A sum of squares for two coupled anharmonic coordinates

(a) A particle in two dimensions has H = −∇² + V with V = x⁴/2 + x³y/2 + y⁴/4 − xy²/2 (ħ²/2m = 1). E₀ is its lowest energy. Enclose E₀ between a sum of squares and a Gaussian.
(b) As in (a), with V = x⁴ + x³y/2 + y⁴/4 − xy²/2.
(c) As in (a), with V = 4x⁴ + x³y/2 + y⁴/4 − xy²/2.

Bounds are rounded outwards (lower ones down, upper ones up). Gaps and percentages come from the rounded numbers as printed.

(a) For any real vector field W, H = ΣAᵢ†Aᵢ + U with Aᵢ = ∂ᵢ + Wᵢ and U = V + div W − |W|². So E₀ ≥ min U.

W = (x/4, y/4) has div W = 1/2 and |W|² = x²/16 + y²/16, so
  U = x⁴/2 + x³y/2 + y⁴/4 − xy²/2 − x²/16 − y²/16 + 1/2
    = (1/2)(x² + xy/2 − y²/3 − 11/48)² + (7/36)(3xy/7 + y² − 3x/7 − 17/14)² + (29/168)(xy + 6x/29 − 28y/29 + 213/232)² + (43/348)(x + 12y/43 − 373/344)² + (7/43)(y + 131/112)² − 585/1792
and E₀ ≥ −585/1792 > −0.33.

W = (−3y²/10 + 4x/5 + y/5 − 1/25, x/5 + 2y/5 + 3/20) has div W = 6/5 and |W|² = 9y⁴/100 − 12xy²/25 − 3y³/25 + 17x²/25 + 12xy/25 + 28y²/125 − x/250 + 13y/125 + 241/10000, so
  U = x⁴/2 + x³y/2 + 4y⁴/25 − xy²/50 + 3y³/25 − 17x²/25 − 12xy/25 − 28y²/125 + x/250 − 13y/125 + 11759/10000
    = (1/2)(x² + xy/2 − 3y²/20 − y/40 − 7/10)² + (119/800)(30xy/119 + y² − 8x/119 + 93y/238 − 718/595)² + (37/2380)(xy + 143x/148 − 20y/37 − 69/148)² + (57/11840)(x − 28y/285 − 907/1425)² + (17/7125)(y + 737/340)² + 59309/85000
and E₀ ≥ 59309/85000 > 0.69.

Upper bound. Let ψ² be Gaussian with covariance C = [[α, κ], [κ, β]] and mean (x₀, y₀), so that its kinetic energy is tr C⁻¹/4. Here ⟨V⟩ = x₀⁴/2 + 3x₀²α + 3α²/2 + x₀³y₀/2 + 3x₀²κ/2 + 3x₀y₀α/2 + 3ακ/2 + y₀⁴/4 + 3y₀²β/2 + 3β²/4 − x₀y₀²/2 − x₀β/2 − y₀κ. With α = 3/5, β = 3/5, κ = −1/5, x₀ = 1/5 and y₀ = −1/5, E₀ ≤ (15/32 + 15/32) + (383/625 − 143/625 + 383/1250 − 13/125) = 15239/10000 < 1.53.

So 0.69 ≤ E₀ ≤ 1.53, a gap of 45% of the zero-point energy (1.87). Numerically (uncertified) E₀ ≈ 1.420. On the same scale the lower bounds −0.33 and 0.69 miss it by 94% and 39%, and the upper by 5.9%.

(b) W = (x/2, y/2) has div W = 1 and |W|² = x²/4 + y²/4, so
  U = x⁴ + x³y/2 + y⁴/4 − xy²/2 − x²/4 − y²/4 + 1
    = (x² + xy/4 − y²/8 − 3/8)² + (15/64)(2xy/15 + y² − 8x/15 − 19/15)² + (11/60)(xy + x/11 − 15y/22 + 1/22)² + (19/44)(x + 6y/19 − 7/19)² + (37/304)(y + 17/37)² + 59/148
and E₀ ≥ 59/148 > 0.398.

W = (x + y/10 − 1/5, x/10 + 3y/5 + 1/25) has div W = 8/5 and |W|² = 101x²/100 + 8xy/25 + 37y²/100 − 49x/125 + y/125 + 26/625, so
  U = x⁴ + x³y/2 + y⁴/4 − xy²/2 − 101x²/100 − 8xy/25 − 37y²/100 + 49x/125 − y/125 + 974/625
    = (x² + xy/4 − y²/16 − 63/100)² + (63/256)(4xy/63 + y² − 256x/315 − 76/75)² + (31/504)(xy + 32x/155 − 126y/155 + 168/775)² + (263/3100)(x + 32y/263 − 146/1315)² + (213/26300)(y + 70/71)² + 39804/44375
and E₀ ≥ 39804/44375 > 0.896.

W = (−y²/5 + x + y/10 − 2/125, x/10 + 3y/5 + 1/50) has div W = 8/5 and |W|² = y⁴/25 − 2xy²/5 − y³/25 + 101x²/100 + 8xy/25 + 941y²/2500 − 7x/250 + 13y/625 + 41/62500, so
  U = x⁴ + x³y/2 + 21y⁴/100 − xy²/10 + y³/25 − 101x²/100 − 8xy/25 − 941y²/2500 + 7x/250 − 13y/625 + 99959/62500
    = (x² + xy/4 − y²/20 − y/100 − 13/25)² + (83/400)(5xy/83 + y² − 12x/83 + 39y/415 − 2242/2075)² + (61/1660)(xy + 98x/305 − 31y/61 − 539/3050)² + (667/30500)(x − 36y/667 − 498/667)² + (3549/416875)(y + 59/390)² + 6439/6000
and E₀ ≥ 6439/6000 > 1.073.

Upper bound. Here ⟨V⟩ = x₀⁴ + 6x₀²α + 3α² + x₀³y₀/2 + 3x₀²κ/2 + 3x₀y₀α/2 + 3ακ/2 + y₀⁴/4 + 3y₀²β/2 + 3β²/4 − x₀y₀²/2 − x₀β/2 − y₀κ. With α = 1/3, β = 1/2, κ = 0, x₀ = 0 and y₀ = 0, E₀ ≤ (3/4 + 1/2) + (1/3 + 3/16) = 85/48 < 1.771.

So 1.073 ≤ E₀ ≤ 1.771, a gap of 40% of the zero-point energy (1.74). Numerically (uncertified) E₀ ≈ 1.6920. On the same scale the lower bounds 0.398, 0.896 and 1.073 miss it by 74%, 46% and 36%, and the upper by 4.5%.

(c) W = (x/2, y/2) has div W = 1 and |W|² = x²/4 + y²/4, so
  U = 4x⁴ + x³y/2 + y⁴/4 − xy²/2 − x²/4 − y²/4 + 1
    = 4(x² + xy/16 − y²/16 − 3/32)² + (15/64)(xy/15 + y² − 16x/15 − 19/30)² + (29/60)(xy + x/29 + 2/29)² + (27/116)(x − 37/54)² + 41/54
and E₀ ≥ 41/54 > 0.75.

W = (3x/2, y/2) has div W = 2 and |W|² = 9x²/4 + y²/4, so
  U = 4x⁴ + x³y/2 + y⁴/4 − xy²/2 − 9x²/4 − y²/4 + 2
    = 4(x² + xy/16 − y²/16 − 9/32)² + (15/64)(xy/15 + y² − 41/30)² + (29/60)(xy − 15y/29 + 11/58)² + (7/58)(y + 11/28)² + 271/224
and E₀ ≥ 271/224 > 1.20.

Upper bound. Here ⟨V⟩ = 4x₀⁴ + 24x₀²α + 12α² + x₀³y₀/2 + 3x₀²κ/2 + 3x₀y₀α/2 + 3ακ/2 + y₀⁴/4 + 3y₀²β/2 + 3β²/4 − x₀y₀²/2 − x₀β/2 − y₀κ. With α = 1/4, β = 1/2, κ = 0, x₀ = 0 and y₀ = 0, E₀ ≤ (1 + 1/2) + (3/4 + 3/16) = 39/16 < 2.44.

So 1.20 ≤ E₀ ≤ 2.44, a gap of 53% of the zero-point energy (2.35). Numerically (uncertified) E₀ ≈ 2.340. On the same scale the lower bounds 0.75 and 1.20 miss it by 68% and 49%, and the upper by 4.3%.